A sum of squares for two coupled anharmonic coordinates

(a) A particle in two dimensions has H = −∇² + V with V = 9x⁴ + 4y⁴ − x²y/4 − 4xy + 4y² (ħ²/2m = 1). E₀ is its lowest energy. Enclose E₀ between a sum of squares and a Gaussian.
(b) As in (a), with V = 9x⁴ + 4y⁴ − 2x²y − 4xy + 4y².
(c) As in (a), with V = 9x⁴ + 4y⁴ − 4x²y − 4xy + 4y².

Bounds are rounded outwards (lower ones down, upper ones up). Gaps and percentages come from the rounded numbers as printed.

(a) For any real vector field W, H = ΣAᵢ†Aᵢ + U with Aᵢ = ∂ᵢ + Wᵢ and U = V + div W − |W|². So E₀ ≥ min U.

W = (2x, 2y) has div W = 4 and |W|² = 4x² + 4y², so
  U = 9x⁴ + 4y⁴ − x²y/4 − 4x² − 4xy + 4
    = 9(x² − 7y²/36 − y/72 − 1/4)² + (527/144)(y² − 7y/1054 − 171/527)² + (7/2)(xy − 5/14)² + (1/2)(x − 3y/2)² + (1573/4216)(y − 15/143)² + 947/364
and E₀ ≥ 947/364 > 2.60.

Upper bound. Let ψ² be Gaussian with covariance C = [[α, κ], [κ, β]] and mean (x₀, y₀), so that its kinetic energy is tr C⁻¹/4. Here ⟨V⟩ = 9x₀⁴ + 54x₀²α + 27α² + 4y₀⁴ + 24y₀²β + 12β² − x₀²y₀/4 − x₀κ/2 − y₀α/4 − 4x₀y₀ − 4κ + 4y₀² + 4β. With α = 1/6, β = 1/6, κ = 0, x₀ = 0 and y₀ = 0, E₀ ≤ (3/2 + 3/2) + (3/4 + 1/3 + 2/3) = 19/4 = 4.75.

So 2.60 ≤ E₀ ≤ 4.75, a gap of 46% of the zero-point energy (4.67). Numerically (uncertified) E₀ ≈ 4.645. On the same scale the lower bound misses it by 44%, and the upper by 2.2%.

(b) W = (2x, 2y) has div W = 4 and |W|² = 4x² + 4y², so
  U = 9x⁴ + 4y⁴ − 2x²y − 4x² − 4xy + 4
    = 9(x² − y²/6 − y/9 − 5/18)² + (15/4)(y² − 2y/45 − 17/45)² + 3(xy − 1/3)² + (x − y)² + (119/135)(y − 46/119)² + 823/357
and E₀ ≥ 823/357 > 2.30.

W = (25x/12 − 5y/12 − 1/48, −5x/12 + 29y/12 − 5/48) has div W = 9/2 and |W|² = 325x²/72 − 15xy/4 + 433y²/72 − 35y/72 + 13/1152, so
  U = 9x⁴ + 4y⁴ − 2x²y − 325x²/72 − xy/4 − 145y²/72 + 35y/72 + 5171/1152
    = 9(x² − y²/36 − y/9 − 325/1296)² + (575/144)(y² − 4y/575 − 5977/20700)² + (1/2)(xy − 1/4)² + (191/3450)(y − 1303/4584)² + 4073/1146
and E₀ ≥ 4073/1146 > 3.55.

Upper bound. Here ⟨V⟩ = 9x₀⁴ + 54x₀²α + 27α² + 4y₀⁴ + 24y₀²β + 12β² − 2x₀²y₀ − 4x₀κ − 2y₀α − 4x₀y₀ − 4κ + 4y₀² + 4β. With α = 1/6, β = 1/6, κ = 0, x₀ = 0 and y₀ = 0, E₀ ≤ (3/2 + 3/2) + (3/4 + 1/3 + 2/3) = 19/4 = 4.75.

So 3.55 ≤ E₀ ≤ 4.75, a gap of 26% of the zero-point energy (4.68). Numerically (uncertified) E₀ ≈ 4.639. On the same scale the lower bounds 2.30 and 3.55 miss it by 50% and 23%, and the upper by 2.4%.

(c) W = (3x/2, 3y/2) has div W = 3 and |W|² = 9x²/4 + 9y²/4, so
  U = 9x⁴ + 4y⁴ − 4x²y − 9x²/4 − 4xy + 7y²/4 + 3
    = 9(x² − 2y²/9 − y/9 − 17/72)² + (32/9)(y² − y/16 − 43/256)² + 4(xy − x/4 − 1/8)² + (7/4)(x − 6y/7 − 1/14)² + (33/56)(y − 31/48)² + 799/384
and E₀ ≥ 799/384 > 2.08.

W = (2x − y/2, −x/2 + 7y/3 − 1/6) has div W = 13/3 and |W|² = 17x²/4 − 13xy/3 + 205y²/36 + x/6 − 7y/9 + 1/36, so
  U = 9x⁴ + 4y⁴ − 4x²y − 17x²/4 + xy/3 − 61y²/36 − x/6 + 7y/9 + 155/36
    = 9(x² − y²/54 − 11y/54 − 53/216)² + (1295/324)(y² + 54x/1295 − 11y/1295 − 1583/5180)² + (1/3)(xy − x/2 − y/2 + 1/4)² + (1187/15540)(x + 22y/1187 + 144/1187)² + (995/4748)(y − 85/597)² + 32135/9552
and E₀ ≥ 32135/9552 > 3.36.

Upper bound. Here ⟨V⟩ = 9x₀⁴ + 54x₀²α + 27α² + 4y₀⁴ + 24y₀²β + 12β² − 4x₀²y₀ − 8x₀κ − 4y₀α − 4x₀y₀ − 4κ + 4y₀² + 4β. With α = 1/6, β = 1/6, κ = 1/48, x₀ = 1/48 and y₀ = 1/20, E₀ ≤ (32/21 + 32/21) + (444673/589824 + 41203/120000 − 85/2304 − 7/80 + 203/300) < 4.70.

So 3.36 ≤ E₀ ≤ 4.70, a gap of 29% of the zero-point energy (4.70). Numerically (uncertified) E₀ ≈ 4.618. On the same scale the lower bounds 2.08 and 3.36 miss it by 54% and 27%, and the upper by 1.7%.